Error bounds on the dipole moment μ_z of dimethyldioxirane

Dimethyldioxirane, C₃H₆O₂, has the SMILES CC1(C)OO1, whose order numbers its heavy atoms. The conformer taken has these (x, y, z) in Å and their images under x → −x and y → −y: C1 (0, −1.29, 0.32), C2 (0, 0, −0.46), O4 (−0.75, 0, −1.64), H on C1 (0.89, −1.35, 0.96), H on C1 (0, −2.14, −0.37). Ĥ is the Coulomb Hamiltonian of 10 electrons (30 more are frozen) in 8 orbitals: 4b₂² 9a₁² 4b₁² 5b₂² 2a₂² of Hartree–Fock (RHF) in cc-pVDZ, and the span of their 3 most occupied MP2 natural virtuals. Its rounded integrals define a finite-basis problem, not the continuum one. Energies are in mEh, with totals counted from E(RHF) = −266.716 Eh. The Fock levels are 4b₂ −545 (43% on H), 9a₁ −536, 4b₁ −518, 5b₂ −491, 2a₂ −466, 5b₁ 330, 10a₁ 858 and 6b₂ 993. Percentages are uncertified weights of orbitals on atoms (all H together) and, below, of vectors in excitations i → a of the RHF determinant (only the largest are listed).

ψ is the lowest of 318 ¹A₁ states (in C₂v), and A is the dipole moment μ_z, Σqz over all charges q, about the centre of nuclear charge (in D). Operators are projected on these states. Enclose ⟨A⟩ in ψ from the means E, a and standard deviations σ, Δ of Ĥ, A in trial states φ: configuration interaction truncated by excitation rank. A sharp floor under the second level may be used. Bounds are rounded outwards. Widths are taken from the printed bounds; other table entries, intermediate steps and diagnostics use unrounded values.

As an exception, ratios quoted in the text come from the printed numbers. Bounds on sin θ and the margin after ± are rounded up, and the worst-case cos θ down.

The one-electron matrix of A has the rounded eigenvalues −2.98, −0.56, 0.2, 0.99, 3.38, 3.91, 4.69, 4.87, and the frozen electrons add −3.79. Filling the unrounded ones from either end with 5 pairs gives A₋ = −1.8 ≤ A ≤ A₊ = 31.9. Shell by shell, RHF gives −3.785 (frozen electrons) − 2×2.616 (4b₂) + 2×1.199 (9a₁) + 2×0.753 (4b₁) − 2×0.457 (5b₂) + 2×4.691 (2a₂) ≈ 3.36. The determinant's Δ² = 2×1.50² (4b₁ → 5b₁) + 2×1.23² (5b₂ → 6b₂) + 2×0.681² (9a₁ → 10a₁) + 2×0.613² (4b₂ → 6b₂) ≈ 3.0², and its σ² = 288² is 27% 9a₁ 2a₂ → 5b₁ 6b₂, 18% 9a₁ 4b₁ → 5b₁ 10a₁ and 18% 9a₁² → 5b₁². The second ¹A₁ level (97% 4b₁ → 5b₁), rounded down, is β = 470. A verified Cholesky factorization of Ĥ − β plus a rank-one term proves that only ψ lies below it (this step needs the whole matrix, and is not timed below).

Write ψ = φ cos θ + χ sin θ, with χ ⊥ φ. Any admixture of levels above β adds to the spread of φ's energy, so (Temple, Eckart) tan θ ≤ σ/(β − E), which for CISD is 54.38/(470 + 40.2): at worst, sin θ = 0.1060 and cos θ = 0.9943. If B ⪰ 0 has mean b in φ, Cauchy–Schwarz gives ⟨B⟩ ≥ ⟨ψ|B|φ⟩²/b ≥ (b cos θ − Δ sin θ)²/b for a positive bracket (Weinhold). Here a = 3.44 and Δ = 2.971. For B = A + 1.8 the bracket is 5.24×0.9943 − 2.971×0.1060 = 4.90, so ⟨A⟩ ≥ −1.8 + 4.90²/5.24 ≈ 2.7. For B = 31.9 − A the bracket is 28.46×0.9943 − 2.971×0.1060 = 27.98, so ⟨A⟩ ≤ 31.9 − 27.98²/28.46 ≈ 4.4. Without Δ, the bound a ± (A₊ − A₋) sin θ = 3.44 ± 3.58 is 4.2 times as wide.

The same steps for each trial state, with the milliseconds taken to find it, give:
φ | dimension | ms | E | σ | a | Δ | sin θ ≤ | lower | upper
RHF | 1 | <0.1 | 0.0 | 288 | 3.36 | 3.04 | 0.523 | −0.3 | 13.8
CISD | 41 | 0.2 | −40.2 | 54.4 | 3.44 | 2.97 | 0.106 | 2.7 | 4.4
CISDT | 124 | 0.5 | −40.4 | 49.6 | 3.44 | 2.97 | 0.0967 | 2.8 | 4.3
CISDTQ | 244 | 2 | −41.0 | 4.06 | 3.443 | 2.97 | 0.00794 | 3.395 | 3.493
CISDTQ5 | 301 | 3 | −41.0 | 2.94 | 3.443 | 2.97 | 0.00576 | 3.408 | 3.479

The RHF value, 3.3552, is first excluded by CISDTQ, and CISDTQ5 proves that correlation in this space raises ⟨A⟩ by 0.052 to 0.124 D. ⟨A⟩ is positive, as CISD is the first to prove. The width at CISDTQ5 is 81% of 0.0881, the distance from RHF's 3.3552 to the uncertified true 3.4433.

Diagonalization (uncertified) gives E₀ = −41.02 and ⟨A⟩ = 3.4433, and locates the slack. For some of the trial states, the table compares the bound on sin θ that an exact E₀ would allow with the true value, and then shows what the error χ is made of and how much it changes ⟨A⟩:
φ | E − E₀ | Eckart's √((E − E₀)/(β − E₀)) | true sin θ | χ | cosine of χ and (A − a)φ | linear term, sin 2θ ⟨χ, Aφ⟩ | ⟨A⟩ − a
CISD | 0.79 | 0.040 | 0.015 | 73% quadruples | 0.017 | 0.0016 | 0.0029
CISDT | 0.64 | 0.036 | 0.013 | 96% quadruples | 0.017 | 0.0013 | 0.0024
CISDTQ | 0.0030 | 0.0025 | 0.00075 | 50% 5-fold excitations | 0.0080 | 3.6×10⁻⁵ | 4.1×10⁻⁵
CISDTQ5 | 0.0015 | 0.0018 | 0.00053 | 99% 6-fold excitations | 0.0022 | 6.8×10⁻⁶ | 9.1×10⁻⁶

At CISDT, the bound on sin θ is 7.4 times the truth: it allows for an error only 511 above E₀, while the root-mean-square excitation is 3770. For CISDT, (A − a)φ is 93% singles and χ mainly quadruples, and taking the two as parallel overstates the linear term 59-fold.

With CISDTQ5's sin θ ≤ 0.00576, other observables are bounded too:
observable | range | RHF | a | Δ | lower | upper
C2–O4 midpoint density, the density of all electrons halfway between those nuclei, averaged over its C₂v images (in a₀⁻³) | [0.2489, 0.3382] | 0.3092 | 0.30873 | 0.0191 | 0.30850 | 0.30895
spatial extent, Σr² over the 10 active electrons, about the centre of nuclear charge (in a₀²) | [77.8, 112.1] | 107.372 | 107.268 | 3.68 | 107.224 | 107.311